A spin-5 Bose gas with collision energies 5, 0, 5, 0, 4, 5: bounds for all particle numbers

N bosons of spin f = 5 share one spatial mode, so each has 11 states. With n_F the number of pairs of total spin F = 0, 2, 4, 6, 8, 10,
H = 5 n₀ + 5 n₄ + 4 n₈ + 5 n₁₀.
Bound the ground-state energy E_N for every N, and the energy per pair e = lim 2E_N/N².

Bounds are rounded outwards (lower ones down, upper ones up), and the certificate's constant and x_F terms down. Gaps and percentages come from the printed numbers, and pair fractions are rounded to sum to 1.

The energy per pair is linear in the fractions x_F of pairs with each F, and any condensate bounds it from above. In one Zeeman state the x_F are squared Clebsch–Gordan coefficients, and the energies are about 5 for |5⟩, 4.526 for |4⟩, 3.100 for |3⟩, 3.898 for |2⟩, 3.192 for |1⟩ and 3.524 for |0⟩. The lowest has x = (0, 0, 0, 28/85, 24/95, 135/323). Among all superpositions of two Zeeman states, the following have the two lowest interior minima. The state √p |4⟩ + √(1 − p) |−3⟩ has at most (86/19) p² + (5007/1615) (1 − p)² + 1.6460 p(1 − p), which is at most 2.234 at p = 0.381. The state √p |3⟩ + √(1 − p) |−1⟩ has at most (5007/1615) p² + 3.1918 (1 − p)² + 4.4861 p(1 − p), which is at most 2.694 at p = 21/40. Varying all 11 amplitudes gives e ≤ 2.234, with x ≈ (0, 0.162, 0, 0.340, 0.259, 0.239).

For k = 1, …, 10, the rank-k multipole's square, N + 2 Σ R_k(F) n_F with the 6j symbol R_k(F) = 11{5 5 F; 5 5 k}, isn't negative. So G_k = Σ R_k(F) x_F ≥ −1/(N − 1), which tends to 0. Minimizing over the x_F under such conditions bounds e from below. Start from e ≥ 0 at x₂ = 1, and each time impose the violated one that gains most. Bounds come from the unrounded minima.
1. G₁ = (−30 x₀ − 27 x₂ − 20 x₄ − 9 x₆ + 6 x₈ + 25 x₁₀)/30 is −0.9 there. Imposing G₁ ≥ 0 gives e ≥ 1.323, at x₆ = 25/34 and x₁₀ = 9/34. In its place, G₆ (which was −0.38) would give 0.437, G₃ (which was −0.45) would give no gain and G₈ (which was −0.45) would give no gain.
2. G₅ = (−156 x₀ + 22 x₂ + 40 x₄ − 59 x₆ + 66 x₈ + 9 x₁₀)/156 is −0.263 there. Imposing G₅ ≥ 0 gives e ≥ 2.097, at x₆ = 42/85, x₈ = 41/95 and x₁₀ = 24/323. In its place, G₆ (which was −0.066) would give 1.623 and G₂ (which was −0.13) would give 1.535.
3. G₂ = (390 x₀ + 277 x₂ + 60 x₄ − 149 x₆ − 174 x₈ + 225 x₁₀)/390 is −22/65 there. Imposing G₂ ≥ 0 gives e ≥ 2.165, at x₂ ≈ 0.15385, x₆ ≈ 0.36471, x₈ ≈ 0.24210 and x₁₀ ≈ 0.23934.
4. G₆ = (13260 x₀ − 5066 x₂ + 2040 x₄ − 1271 x₆ + 4614 x₈ + 225 x₁₀)/13260 is −0.00543 there. Imposing G₆ ≥ 0 gives e ≥ 2.189, at x₀ ≈ 0.003, x₂ ≈ 0.152, x₆ ≈ 0.361, x₈ ≈ 0.246 and x₁₀ ≈ 0.238.
All 10 now hold. As Σ x_F = 1,
5 x₀ + 5 x₄ + 4 x₈ + 5 x₁₀ ≥ 2.1896 + 2.035 G₁ + 1.347 G₅ + 1.664 G₂ + 4.528 G₆ + 2.869 x₄,
so for every N, 2.1896 N(N − 1) − 9.574 N ≤ 2E_N ≤ 2.234 N(N − 1). This certificate is rounded.

Unrounded, the best condensate has, for k ≤ 8, G₁ ≈ 0.0037, G₂ ≈ 0.0071, G₃ ≈ 0.047, G₄ ≈ 0.15, G₅ ≈ 0.018, G₆ ≈ 7.7×10⁻⁶, G₇ ≈ 0.25, G₈ ≈ 0.059. With its energy rounded up to 2.234, the excess of 0.0444 over 2.1896 comes from the certificate's terms (multiplier times value in the unrounded state), led by 1.347·0.0178 for G₅ (54%), 1.664·0.00711 for G₂ (27%) and 2.035·0.00373 for G₁ (17%). The other 2% is rounding and smaller terms.

Any q of the bosons have at least the q-particle ground energy, so that energy per pair also bounds e. It can be taken for the plain H, or after subtracting the best multiples of the G_k.
q | levels | e ≥, plain | e ≥, with G_k | gap | time
2 | 6 | 0.000 | 2.189 | 3.9% | 1 ms
3 | 18 | 0.341 | 2.191 | 3.8% | 0.2 s
4 | 55 | 1.096 | 2.191 | 3.8% | 0.3 s
6 | 338 | 1.422 | 2.192 | 3.7% | 0.6 s
Gaps are shares of 223/66 − 2.234, the gain over the mean pair energy. So 2.192 ≤ e ≤ 2.234, with the lower bound from the row q = 6, whose own certificate isn't printed. With the energy capped at that upper bound, the linear program proves that the optimal condensate has x₀ ≤ 0.008 and a spin per boson, √(30 G₁), of at most 0.81.

At finite N, the bounds on E_N are:
N | ≥ (same certificate) | ≥ (linear program at this N) | ≤ (diagonalization) | ≤ (condensate)
5 | −2.1 | 5.7 | 13.2 | 22.4
6 | 4.1 | 13.4 | 21.4 | 33.6
8 | 23.0 | 35.2 | 47.5 | 62.6
9 | 35.7 | 49.3 | 63.3 | 80.5
12 | 87.0 | 104.7 | 124.8 | 147.5